Three protons in the 0h11/2 shell with a hexadecapole force: bounds on the lowest I = 15/2 level

Three protons occupy one j = 11/2 orbit, a finite basis of 12 states. In MeV,
H = −n₀ − 0.27 n₂ + 0.43 n₄ + 0.09 n₆ − 0.4 n₈ + 0.48 n₁₀,
where n_J counts the pairs of angular momentum J = 0, 2, …, 10. The pair energies are those of a pure hexadecapole–hexadecapole attraction, rounded. Bound E, the lowest of the two levels with total spin I = 15/2.

Bounds are rounded outwards (lower ones down, upper ones up). Gaps and percentages come from the printed numbers.

⟨H⟩ depends only on the mean n_J ≥ 0, so minimizing it under any conditions that every state obeys bounds E from below. There are 3·2/2 = 3 pairs, so E ≥ 3·(−1) = −3. Written as a sum over pairs, I² fixes X = 6 n₂ + 20 n₄ + 42 n₆ + 72 n₈ + 110 n₁₀ at I(I + 1) + 3·1·j(j + 1) = 255/4 + 429/4 = 171. These sum rules give −1.58, at n₀ = 5/8 and n₈ = 19/8.

The square of the rank-k multipole operator (k = 2, …, 11) can't be negative. Recoupled into pairs, it is G_k = 3 + 2 Σ R_k(J) n_J ≥ 0, with R_k(J) = −12{11/2 11/2 J; 11/2 11/2 k} (a 6j symbol). With v particles unpaired (the seniority), the quasi-spin Casimir gives n₀ = (3 − v)(11 − v)/24. Only v = 3 occurs here, so n₀ = 0.

Of these 11 inequalities the minimum violates two. Each step imposes the violated one that raises the bound most.
1. Imposing n₀ ≤ 0 gives E ≥ −1.12, at n₂ = 15/22 and n₈ = 51/22. In its place, G₇ (which was −0.12) would give −1.55.
Now all 11 hold. The linear program's multipliers give a certificate, in which no term after the first is negative in this sector. Using Σ n_J = 3,
H = −489/440 + (2401/3300) n₄ + (237/550) n₆ + (3151/3300) n₁₀ + (204/275) (−n₀) − (13/6600) (X − 171) ≥ −489/440.
Leaving out one group at a time, the linear program falls to −1.55 without seniority, and can spare the even-rank G_k or the odd-rank G_k.

Trial states in this sector bound E from above. One of greatest G₂, with n_J ≈ 0, 0.90, 0.03, 0.70, 0.40, 0.97, gives E ≤ 0.14. The best I = 15/2 vector in 7 determinants (4 ms), with n_J ≈ 0, 0.44, 0.25, 0.21, 2.00, 0.10, gives E ≤ −0.74. The best vector's excess of 0.38 MeV over −1.12 comes from the certificate's terms (multiplier times value in the unrounded state), led by (2401/3300)·0.251 for n₄ (48%), (3151/3300)·0.0954 for n₁₀ (24%) and (237/550)·0.211 for n₆ (24%). The other 4% is rounding.

For O of the form a†a†a† (T1) or a†a†a (T2), the three-body terms of O†O + OO† ≥ 0 cancel, which leaves 28 matrix conditions on the n_J, of size ≤ 6. Step 1 satisfies them all, so they gain nothing.
conditions | E ≥ | gap | time
sum rules | −1.58 | 83% | <1 ms
linear program | −1.12 | 38% | <1 ms
+ T1 | −1.12 | 38% | 20 ms
+ T2 | −1.12 | 38% | 40 ms
Gaps to the upper bound are shares of the 1.01 MeV of binding below 0.27, the mean energy of all states. So −1.12 ≤ E ≤ −0.74 MeV.

Nearby spins have these numbers of levels, two lower bounds and upper bound.
I | levels | linear program | + T1, T2 | E ≤
7/2 | 1 | −1.02 | −0.94 | −0.54
9/2 | 2 | −1.04 | −1.00 | −0.09
11/2 | 2 | −1.67 | −1.53 | −1.13
13/2 | 1 | −1.09 | −1.09 | 0.65
15/2 | 2 | −1.12 | −1.12 | −0.74
17/2 | 1 | −1.15 | −1.12 | 0.66
19/2 | 1 | −1.19 | −0.93 | 0.67
21/2 | 1 | −0.93 | −0.68 | −0.39
The ground state lies at or below −1.13. Run on all 12 possible spins, listed or not, the linear program leaves I = 11/2, 17/2 or 19/2 for it, the least bound among the rest being −1.12 at I = 15/2. Adding T1 and T2 proves that I = 11/2, the least bound among the rest being −1.12 at I = 17/2.